Barta bounds for the 1sσ level of NLi⁹⁺ at R = 0.5

An electron in ℝ³ has H = −½Δ − 7/r_A − 3/r_B in atomic units, with A and B fixed 0.5 apart. With ξ = (r_A+r_B)/0.5 and η = (r_B−r_A)/0.5, 1sσ is f(ξ)g(η), where f has no node and g has no node. We enclose its energy E without any integral.

Bounds are rounded outwards (lower ones down, upper ones up). Gaps come from the printed bounds.

The atomic ψ = exp(−7r_A) has Hψ/ψ = −49/2 − 3/r_B, which has no floor. With both cusps, exp(−7r_A − 3r_B) has Hψ/ψ = −29 − 21cos θ, where AB subtends θ at the electron, so −50 ≤ E ≤ −8.

For E = −8p², 2r_Ar_B(H−E) acts on fg as the sum of
X = −(ξ²−1)∂² − 2ξ∂ + p²(ξ²−1) − 5ξ and Y = −(1−η²)∂² + 2η∂ + p²(1−η²) − 2η.
X's lowest eigenvalue α and Y's lowest β grow with p and cancel at 1sσ, so α + β ≥ 0 at some p proves E ≥ −8p². By Barta's inequality they lie within the ranges of Xf/f and Yg/g for positive trial functions.

From below, take p = 1.97, t = (ξ−1)/(ξ+1) in [0,1), and f = (ξ+1)^(0.27) e^(−1.97ξ)h(t). Then Xf/f has the term (3.94×1.27 − 5)ξ ≥ 0.0038, and the rest is −1.3338 − 0.0729t − [t(1−t)²h″ + (1 − 9.34t + 0.46t²)h′]/h. Put h = exp(∫v dt) with v = 0.01. That makes the rest
−1.3438 + 0.0204t − 0.0044t² − 0.0001t³,
which runs from −1.3438 at t = 0 to −1.3279 at 1. Adding the ξ term's 0.0038, α ≥ −1.340.
Put g = exp(∫v dη) with v = 1.29 + 0.68η − 0.29η². Then Yg/g = 3.8809 − 2η − 3.8809η² − (1−η²)(2.3441 + 1.1744η − 0.2858η² − 0.3944η³ + 0.0841η⁴) + 2η(1.29 + 0.68η − 0.29η²)
= 1.5368 − 0.5944η + 0.109η² + 0.9888η³ − 0.3699η⁴ − 0.3944η⁵ + 0.0841η⁶,
whose turning and end values are 1.3600 at η = −1, 1.7295 at −0.47, 1.3558 at 0.53, 1.3813 at 0.86 and 1.3600 at 1. So β ≥ 1.355, α + β ≥ 0.015, and E ≥ −8(1.97)² ≥ −31.05. Here and below, coefficients are shown rounded, but each step and value uses the exact ones.

From above, take p = 1.95, and f = (ξ+1)^(0.28) e^(−1.95ξ)h(t). Then Xf/f has the term (3.9×1.28 − 5)ξ ≤ −0.008, and the rest is −1.372 − 0.0784t − [t(1−t)²h″ + (1 − 9.24t + 0.44t²)h′]/h. Put h = exp(∫v dt) with v = 0.01. That makes the rest
−1.382 + 0.0139t − 0.0042t² − 0.0001t³,
which runs from −1.3820 at t = 0 to −1.3724 at 1. Adding the ξ term's −0.008, α ≤ −1.380.
Put g = exp(∫v dη) with v = 1.44 + 0.37η − 0.12η². Then Yg/g = 3.8025 − 2η − 3.8025η² − (1−η²)(2.4436 + 0.8256η − 0.2087η² − 0.0888η³ + 0.0144η⁴) + 2η(1.44 + 0.37η − 0.12η²)
= 1.3589 + 0.0544η − 0.4102η² + 0.6744η³ − 0.2231η⁴ − 0.0888η⁵ + 0.0144η⁶,
whose turning and end values are 0.1000 at η = −1, 1.3610 at 0.08, 1.3511 at 0.46 and 1.3800 at 1. So β ≤ 1.380, α + β ≤ 0, and E ≤ −8(1.95)² ≤ −30.42.

At p = 1.97, α's floor −1.340 becomes −1.41 without the coefficient 0.01. At p = 1.97, β's floor 1.355 becomes −1.22 without the coefficient 1.29, 0.00 without the coefficient 0.68 and 0.78 without the coefficient −0.29. Without (ξ+1)^(0.27), Xf/f would fall like −1.06ξ and give no bound.

Tuning p and the polynomials in the two exponents, of the listed degrees in t and η, gives these bounds on E. It starts from a fit to the finite-difference results below. The slack is how far the floors lie under α and β at the true p.
degrees | lower | upper | gap/(−E) | slack under α, β | time
0, 0 | −92.8 | −17.8 | 245% | 0.07, 3 | 5 ms
0, 1 | −50.1 | −29.9 | 66% | 0.07, 1 | 40 ms
1, 2 | −32.3 | −30.4 | 6.2% | 0.0003, 0.2 | 80 ms
1, 3 | −30.91 | −30.56 | 1.1% | 0.0003, 0.03 | 80 ms
2, 4 | −30.679 | −30.632 | 0.15% | 4×10⁻⁶, 0.003 | 70 ms
3, 6 | −30.663 | −30.651 | 0.039% | <10⁻⁶, 0.0007 | 0.1 s
4, 8 | −30.65733 | −30.65696 | 0.0012% | <10⁻⁶, 3×10⁻⁵ | 0.2 s

Finite differences, uncertified, give E ≈ −30.6571 and α = −β ≈ −1.370. At degree 3, the best Yg/g touches its floor at −1.00 (weight 0.03), 0.55 (weight 0.61) and 1.00 (weight 0.36), the weights being the Lagrange multipliers of the search for the highest floor. As a distribution these have ⟨η⟩ = 0.67 and ⟨η²⟩ = 0.57, against the true 0.67 and 0.57.